Quantum free energy of scalar vibrations on the checkerboard lattice at T = 1/10

The infinite checkerboard lattice has sites A and B in each cell (r₁,r₂). The bonds are A–A(1,0), A–B, A–B(1,0), A–B(0,−1), A–B(1,−1), B–B(0,1) and their translates, where a bare letter means cell 0. Each site has one displacement u, with mass 4 on A and 1 on B and a pinning energy (1/2)u². Bonds have energy ½κ(u − u′)², with κ = 1 on every bond. With ħ and Boltzmann's constant 1, bound W, the excess of the quantum over the classical free energy per mode.

Bounds are rounded outwards (lower ones down, upper ones up), and the gaps between them come from the printed numbers.

W is the mean of g = T ln(sinh y/y), y = 5√x, over the eigenvalues x = ω² of D, the matrix of force constants with each row divided by the mass of its site. As a sum of T ln(1 + x/ν²) over Matsubara frequencies ν, g(x) has derivatives of alternating sign. The absolute entries of D map the site weights (1, 4) to (25/4, 40), at most 10 times as much, so x ≤ 10, and pinning gives x ≥ 1/4.

Site A has two springs to mass 4 and four springs to mass 1, so Dᵢᵢ = 7/4 and (D²)ᵢᵢ = (7/4)² + 2×1/16 + 4×1/4 = 67/16.
Site B has four springs to mass 4 and two springs to mass 1, so Dᵢᵢ = 7 and (D²)ᵢᵢ = 7² + 4×1/4 + 2×1 = 52.

For k = 0, 1, …, the moments mₖ = ⟨xᵏ⟩ begin 1, 35/8, 899/32, 26465/128, 820339/512, 26132725/2048, 848359901/8192. The means of (10 − x)xᵏ begin 45/8, 501/32, 9495/128, 238261/512, 6680835/2048, 196949099/8192. Those of (x − 1/4)xᵏ begin 33/8, 27, 12783/64, 396937/256, 12656193/1024, 102778397/1024, and with both factors 57/4, 4497/64, 114383/256, 3221287/1024.

A Gauss, Radau or Lobatto rule replaces the spectrum by a few weighted nodes with the same moments up to order K, fixing none, one or both ends of x's range as nodes. The others are the roots of a polynomial that is orthogonal under the weight which vanishes at those ends. The rule integrates a Hermite interpolant of g, whose remainder has one sign, so rules with a node at 1/4 give lower bounds and the others upper bounds.
K = 1: Lobatto gives (15/26) g(1/4) + (11/26) g(10) ≈ 0.0510 + 0.5228, so W ≥ 0.573.
   Gauss gives g(35/8), so W ≤ 0.742.
K = 2: Radau gives (191/554) g(1/4) + (363/554) g(72/11) ≈ 0.030 + 0.626, so W ≥ 0.656.
   Radau gives (675/866) g(167/60) + (191/866) g(10) ≈ 0.431 + 0.273, so W ≤ 0.704.
K = 3: Lobatto gives 0.26469 g(1/4) + 0.60056 g(1499/304) + 0.13475 g(10) ≈ 0.0234 + 0.4806 + 0.1665, so W ≥ 0.670.
   Gauss, from the roots of 1528x² − 14310x + 19679, gives 0.5511 g(1.675) + 0.4489 g(7.691) ≈ 0.2155 + 0.4733, so W ≤ 0.689.
K = 4: Radau, from the roots of 129576x² − 1369606x + 2690565, gives 0.1438 g(1/4) + 0.462836 g(2.60795) + 0.39337 g(7.9620) ≈ 0.01271 + 0.24497 + 0.42360, so W ≥ 0.6812.
   Radau, from the roots of 117516x² − 994125x + 1217239, gives 0.50438 g(1.4852) + 0.439665 g(6.97431) + 0.055955 g(10) ≈ 0.18123 + 0.43662 + 0.06915, so W ≤ 0.6870.

Gaps are relative to the last row's midpoint, W ≈ 0.686, and some odd K are skipped.
K | W ≥ | W ≤ | gap/W
5 | 0.6838 | 0.6862 | 0.35%
6 | 0.68510 | 0.68597 | 0.13%
7 | 0.68525 | 0.68568 | 0.063%
8 | 0.68540 | 0.68562 | 0.032%
10 | 0.685534 | 0.685572 | 0.0055%
12 | 0.685548 | 0.685560 | 0.0017%
14 | 0.6855534 | 0.6855559 | 0.00036%
16 | 0.68555483 | 0.68555545 | 9.0×10⁻⁵%
These rules and 20 exact moments took 0.1 s. The Wigner–Kirkwood series begins with about 1.823 − 9.755 + 114.0 − 1656 ≈ −1550, with growing terms. Over a range of T, K = 8 gives:
T | W ≥ | W ≤
2/5 | 0.363280 | 0.363281
1/5 | 0.535472 | 0.535493
1/10 | 0.68540 | 0.68562
1/20 | 0.79469 | 0.79513
1/40 | 0.86665 | 0.86722

Doubling the mass of every A changes the moments to 1, 63/16, 3379/128, 202689/1024, 12619827/8192, …, and K = 16 then gives 0.6093778 ≤ W′ ≤ 0.6093790. The reduced isotopic partition-function ratio r per A has ln r = 2(W − W′)/T, so 1.523516 ≤ ln r ≤ 1.523553, where Bigeleisen and Mayer's first-order formula gives 3.65.